17 free fermions in a decomino

· A · B C
D E F G H
I J · · ·

A to J are unit squares. Spinless fermions fill the lowest 17 levels λₙ of the continuum −∇² in their union, which has hard walls. Bound each level and the total energy. How evenly do they spread?

Bounds are rounded outwards (lower ones down, upper ones up). Gaps and percentages come from the printed bounds.

With area 10, the Li–Yau bound on the sum is 2π×17²/10 ≥ 181.5. Cutting the region into rectangles, and freeing each side that isn't entirely wall, lowers every level. A rectangle's levels are π² times the sum of (half-waves/length)² along x and y:

piece | size | hard on | levels/π²
A | 1×1 | left, right, top | 1 + (1/2)² = 5/4; too high: 1 + (3/2)² = 13/4
BCGH | 2×2 | right, bottom, top | (1/4)² + (1/2)² = 5/16; (3/4)² + (1/2)² = 13/16; (1/4)² + 1 = 17/16; (3/4)² + 1 = 25/16; (5/4)² + (1/2)² = 29/16; (1/4)² + (3/2)² = 37/16; too high: (5/4)² + 1 = 41/16
DEIJ | 2×2 | left, bottom | (1/4)² + (1/4)² = 1/8; (1/4)² + (3/4)² = 5/8; (3/4)² + (1/4)² = 5/8; (3/4)² + (3/4)² = 9/8; (1/4)² + (5/4)² = 13/8; (5/4)² + (1/4)² = 13/8; (3/4)² + (5/4)² = 17/8; (5/4)² + (3/4)² = 17/8; too high: (1/4)² + (7/4)² = 25/8
F | 1×1 | bottom, top | 0 + 1 = 1; 1 + 1 = 2; too high: 0 + 2² = 4

Hard partitions raise every level:

piece | size | levels/π²
A, F | 1×1 | 1 + 1 = 2; too high: 1 + 2² = 5
BCGH, DEIJ | 2×2 | (1/2)² + (1/2)² = 1/2; (1/2)² + 1 = 5/4; 1 + (1/2)² = 5/4; 1 + 1 = 2; (1/2)² + (3/2)² = 5/2; (3/2)² + (1/2)² = 5/2; 1 + (3/2)² = 13/4; (3/2)² + 1 = 13/4; too high: (1/2)² + 2² = 17/4

Crouzeix–Raviart levels μₙ on triangles of diameter at most h give 1/λₙ ≤ 1/μₙ + (0.1893h)² (Liu). This proves λ₁₉ ≥ 33, which lets the Lehmann–Goerisch method turn 18 piecewise polynomial Ritz functions into lower bounds. Level by level, there are four lower bounds and two upper ones:

n | ≥ cut | ≥ enclosing 5×3 box | ≥ Liu | ≥ Lehmann | ≤ Ritz | ≤ partitioned
1 | 1.23 | 1.49 | 4.29 | 4.32941 | 4.32943 | 4.94
2 | 3.08 | 2.67 | 4.68 | 4.70129 | 4.70131 | 4.94
3 | 6.16 | 4.64 | 8.62 | 8.70511 | 8.70515 | 12.34
4 | 6.16 | 4.78 | 10.27 | 10.35106 | 10.35109 | 12.34
5 | 8.01 | 5.96 | 11.84 | 11.92976 | 11.92979 | 12.34
6 | 9.86 | 7.41 | 12.25 | 12.31440 | 12.31441 | 12.34
7 | 10.48 | 7.93 | 13.81 | 13.89803 | 13.89805 | 19.74
8 | 11.10 | 10.26 | 14.69 | 14.80460 | 14.80463 | 19.74
9 | 12.33 | 10.70 | 17.16 | 17.30548 | 17.30553 | 19.74
10 | 15.42 | 10.96 | 19.60 | 19.73920 | 19.73921 | 19.74
11 | 16.03 | 11.44 | 21.31 | 21.52199 | 21.52207 | 24.68
12 | 16.03 | 13.42 | 22.92 | 23.20005 | 23.20017 | 24.68
13 | 17.88 | 14.25 | 23.49 | 23.77031 | 23.77044 | 24.68
14 | 19.73 | 15.30 | 24.23 | 24.51195 | 24.51208 | 24.68
15 | 20.97 | 16.18 | 26.47 | 26.79210 | 26.79243 | 32.08
16 | 20.97 | 17.94 | 28.01 | 28.37062 | 28.37130 | 32.08
17 | 22.82 | 18.59 | 29.90 | 30.26408 | 30.26614 | 32.08

Below, bracketing sums the cut and partitioned columns, and the finer Liu row and the last row sum theirs. The other rows are separate runs. Rows with a polynomial degree use Lehmann–Goerisch and Ritz, on meshes that are plain or graded towards the re-entrant corners. Liu's totals are compared with the last upper bound.

method | size | total ≥ | total ≤ | gap/upper | time
bracketing | 4 and 4 pieces | 218 | 334 | 35% | –
Liu, h = 0.35 | 444 edges | 259.3 | – | 13% | 70 ms
Liu, h = 0.088 | 7536 edges | 293.5 | – | 1.0% | 0.9 s
degree 2 | 125 functions | no bound, as Ritz value 18 is 34.30 | 310.9 | – | 8 ms
degree 3 | 307 functions | 290.7 | 297.5 | 2.3% | 30 ms
degree 3, graded | 715 functions | 293.5 | 297.0 | 1.2% | 50 ms
degree 5, graded | 3231 functions | 296.5094 | 296.5133 | 0.0013% | 0.2 s

A uniform gas would have 1.70 particles per unit area. The trial determinant has these densities, uncertified:

   · 1.23    · 1.61 1.67
1.68 2.38 1.51 1.93 1.52
1.81 1.66    ·    ·    ·